Seven strictly correlated dipoles in an exponential dot with a dome-shaped core

In the continuous plane, seven dipoles have a density ρ that is the sum of a part ∝ (1 − r²/4)³ for r < 2, holding 1, and a part ∝ exp(−r), holding 6. Pairs at distance d repel with w = 1/d³. V is the least mean repulsion of any plan, a joint distribution of the 7 positions with density ρ.

Bounds on V are rounded outwards (lower ones down, upper ones up), and percentages come from the printed numbers unless stated otherwise.

A first bound uses only ∫r²ρ = 1·0.8 + 6·6 = 36.8. As Σ_{i<j} d² = 7Σ|r_i|² − |Σr_i|², the mean d² of the 21 pairs is at most (1/3)·36.8 ≈ 12.3, and since w is falling and convex in d², V is at least 21 times w at that d²: V ≥ 0.48.

Upper bounds. The mean number N(r) within r is 1, 2, … at r = 0.584, 0.913, 1.25, 1.68, 2.29, 3.24. Cut ρ into 1400 thin annuli of equal weight, deal them into 200 equally likely configurations, optimize each one's angles and rotate it at random. Placing dipoles at N(r) = t, 1 + t, 2 + t, … for 0 < t < 1 gives V ≤ 3.5134, the zigzag t, 2 − t, 2 + t, 4 − t, 4 + t, … gives 3.1843, and annealing the deal gives 3.1281 (3 s).

Lower bounds. Suppose w ≥ g = u(r) + u(r′) + Σ_{l≤L} K_l(r, r′) cos lθ at all radii and mutual angles θ, where each kernel K_l is positive semidefinite. Summed over all pairs and self-pairs, its term is a sum of squared multipole moments, which average at least those of ρ (zero for l > 0). So V ≥ 6∫ρu + ½∬ρρK₀ − ½Σ∫ρK_l(r, r). A semidefinite program finds g in 18 radial splines, and interval arithmetic checks it everywhere, lowering it slightly where needed. Gaps to the best plan are relative to its repulsion:
L | unknowns | V ≥ | gap | time | g at r = r′ = 1.4
0 | 171 | 1.8017 | 42% | 4 s | 0.0456
1 | 342 | 2.8645 | 8.4% | 8 s | 0.1188 + 0.1064 cos θ
2 | 513 | 3.0900 | 1.2% | 9 s | 0.1977 + 0.2226 cos θ + 0.0704 cos 2θ
3 | 684 | 3.1175 | 0.34% | 9 s | 0.2347 + 0.2747 cos θ + 0.1062 cos 2θ + 0.0243 cos 3θ
4 | 855 | no gain | 0.34% | 10 s | 0.2346 + 0.2745 cos θ + 0.1061 cos 2θ + 0.0242 cos 3θ
Terms of g under 0.00005 in size are left out.

So 3.1175 ≤ V ≤ 3.1281. What follows is uncertified. In the best plan, multipole fluctuations account for 8% of the unrounded gap (l = 0), 25% (l = 1), 2% (l = 2) and 6% (l = 3). The rest is any other l, w − g on the plan's pairs, and discretization.

The bound's derivative approximates the Kantorovich potential v = δV/δρ; a trap −v would balance the repulsion. The last three columns are averages over the best plan, for a dipole at r and for the count within r:
r | N(r) | ρ | v − v(5.2) | outward force | distance to nearest neighbour | count's variance
0.24 | 0.20 | 1.1 | 3.76 | 1.7 | 1.1 | 0.16
0.43 | 0.59 | 0.90 | 3.35 | 2.5 | 1.1 | 0.24
0.67 | 1.25 | 0.71 | 2.70 | 2.7 | 1.1 | 0.19
0.88 | 1.90 | 0.56 | 2.14 | 2.5 | 1.2 | 0.36
1.1 | 2.57 | 0.43 | 1.64 | 2.0 | 1.2 | 0.31
1.3 | 3.13 | 0.32 | 1.27 | 1.6 | 1.3 | 0.12
1.6 | 3.83 | 0.21 | 0.869 | 1.1 | 1.5 | 0.42
1.9 | 4.40 | 0.14 | 0.600 | 0.74 | 1.6 | 0.32
2.4 | 5.15 | 0.087 | 0.333 | 0.39 | 1.9 | 0.13
2.9 | 5.71 | 0.053 | 0.190 | 0.23 | 2.4 | 0.31
3.9 | 6.40 | 0.019 | 0.0592 | 0.080 | 3.2 | 0.29
5.2 | 6.79 | 0.0053 | 0 | 0.026 | 4.4 | 0.16

How closely the rounded series for g follow w at r = r′ = 1.4 (rounded and not yet lowered, they can slightly exceed it):
θ | w | L = 1 | L = 2 | L = 4
15° | 20.4849 | 0.2216 | 0.4737 | 0.6087
30° | 2.6275 | 0.2109 | 0.4257 | 0.5254
45° | 0.8128 | 0.1940 | 0.3551 | 0.4116
60° | 0.3644 | 0.1720 | 0.2738 | 0.2946
75° | 0.2019 | 0.1463 | 0.1943 | 0.1966
90° | 0.1288 | 0.1188 | 0.1273 | 0.1285
105° | 0.0912 | 0.0913 | 0.0791 | 0.0888
120° | 0.0701 | 0.0656 | 0.0512 | 0.0685
150° | 0.0505 | 0.0267 | 0.0401 | 0.0499
180° | 0.0456 | 0.0124 | 0.0455 | 0.0420

Each program's dual is a relaxed pair distribution. In any plan 7 + 2⟨Σ_{i<j} cos lθ⟩ is a mean square, but these distributions need to keep it nonnegative only for l ≤ L:
l | L = 1 | L = 2 | L = 4 | plan
1 | 0.7 | 0.1 | 0.3 | 0.6
2 | −28 | 1.8 | 1.4 | 1.5
3 | 21 | −12 | 2.3 | 2.0
4 | 33 | 26 | 12 | 8
5 | −12 | −2.4 | 8 | 5
6 | −5 | 13 | 6 | 9

Some of the plan's configurations, as radii and angles from the outermost, with their repulsion before rounding:
4.1 at 0°, 3.4 at 85°, 1.6 at 221°, 1.4 at 311°, 1.2 at 133°, 1.0 at 40°, 0.17 at 241°: repulsion 3.08
3.3 at 0°, 3.0 at 76°, 1.9 at 215°, 1.3 at 305°, 1.2 at 129°, 0.82 at 35°, 0.30 at 226°: repulsion 3.17
3.0 at 0°, 2.8 at 71°, 2.1 at 212°, 1.3 at 302°, 1.2 at 127°, 0.70 at 32°, 0.39 at 221°: repulsion 3.22
5.7 at 0°, 2.5 at 74°, 2.1 at 212°, 1.6 at 315°, 0.94 at 136°, 0.69 at 33°, 0.47 at 248°: repulsion 3.08
4.8 at 0°, 2.4 at 76°, 2.3 at 285°, 1.6 at 181°, 0.99 at 1°, 0.58 at 105°, 0.55 at 256°: repulsion 3.09